C–H stretches of 3-thietanone with 3 quanta

In 3-thietanone (SMILES O=C1CSC1), take 2 C–H bonds that share their C atom, namely those of one CH₂ group, and no other motion. With Δrᵢ a bond's extension and Morse parameters a = 1.96 Å⁻¹, let xᵢ = aᵢΔrᵢ ∈ ℝ, pᵢ = −i∂/∂xᵢ and yᵢ = 1 − exp(−xᵢ). Masses, angles and B3LYP/def2-SVP force constants, rounded, give in cm⁻¹

H = 69.7(p₁² + p₂²) − 3.51p₁p₂ + 34400(y₁² + y₂²) + 440y₁y₂.

With eigenvalues E₀ ≤ E₁ ≤ … counted by multiplicity, enclose the cluster E₆ to E₉, in which the bonds share 3 quanta. All claims are about this model, not about experiment.

Bounds, including derived ones and the highest Ritz value, are rounded outwards (lower ones down, upper ones up), and the fraction paid for each cross term is rounded up. Percentages come from the printed numbers.

Uncoupled, the Morse levels are 3096.889(v + ½) − 69.7(v + ½)². In products of those states the cluster's diagonal energies are 11517.9 for |30⟩, |03⟩; 11798.4 for |21⟩, |12⟩. Moving one quantum gives elements such as ⟨30|H|21⟩ = −43.6 and ⟨21|H|12⟩ = −50.4; for harmonic bonds 1 and 2 with a single quantum it would be −1.755·22.22 + 220/22.22 = −29.1, where 22.22 is √(34400/69.7). The eigenvalues of this block are the usual local-mode estimate, and are not bounds.

To count levels, pay for each cross term out of its two squares (2|ab| ≤ a² + b²). That leaves 0.974 of the pᵢ² terms and 0.993 of the yᵢ² terms, so H is at least a sum of Morse oscillators with levels 3045.648(v + ½) − 67.8878(v + ½)². It gives E₆ ≥ 11333.9, which is 174 too low. But it has just 10 states with at most 3 quanta, and the lowest of the others, |04⟩, proves E₁₀ ≥ 13836.5.

That is 1982 above the highest Ritz value in those 10 products, 11854.66, so Temple's inequality, with that Ritz vector's variance, gives E₉ ≥ 11848.81. For the other levels it would divide by spacings inside the cluster. Lehmann's method needs only the outer gap: if (H − λ)(H − 13836.5) is negative on a j-dimensional space, then E_(10−j) > λ. The table gives the distance between Lehmann's and Ritz's bounds before rounding (but with their floating-point margins), for three levels and for the widest in the cluster, which is also given relative to the cluster's spread of 345.

quanta in the basis | functions | E₀ | E₆ | E₉ | widest | widest/spread | time
≤ 3 | 10 | 0.0016 | 3.6 | 5.8 | 6.2 | 1.8% | 20 ms
≤ 5 | 21 | 1.7×10⁻⁵ | 0.66 | 0.47 | 1.2 | 0.35% | 20 ms
≤ 7 | 36 | 5.6×10⁻⁷ | 0.018 | 0.011 | 0.022 | 0.0064% | 30 ms
≤ 9 | 55 | 1.5×10⁻⁷ | 0.00068 | 0.00047 | 0.00069 | 0.00020% | 70 ms

The best enclosures are 3061.88577 ≤ E₀ ≤ 3061.88578 and the following. The last column is the Ritz state's weight on products with all quanta in one bond, uncertified.

level | enclosure | block's eigenvalue | which is | weight
E₆ | [11507.6938, 11507.6946] | 11509.07 | too high | 0.96
E₇ | [11511.4033, 11511.4041] | 11512.82 | too high | 0.98
E₈ | [11755.1694, 11755.1702] | 11756.75 | too high | 0.04
E₉ | [11852.5717, 11852.5723] | 11853.98 | too high | 0.02

The same calculation encloses the lower clusters. The lowest 2 levels of a cluster span [54.282, 54.283] with 1 quantum, [19.650, 19.651] with 2 and [3.7087, 3.7103] with 3. So for these C–H bonds the span provably shrinks from 1 to 3 quanta.

Gaps and ratios use the printed bounds unless stated. Intermediate decimals and uncertified values are each rounded from full precision.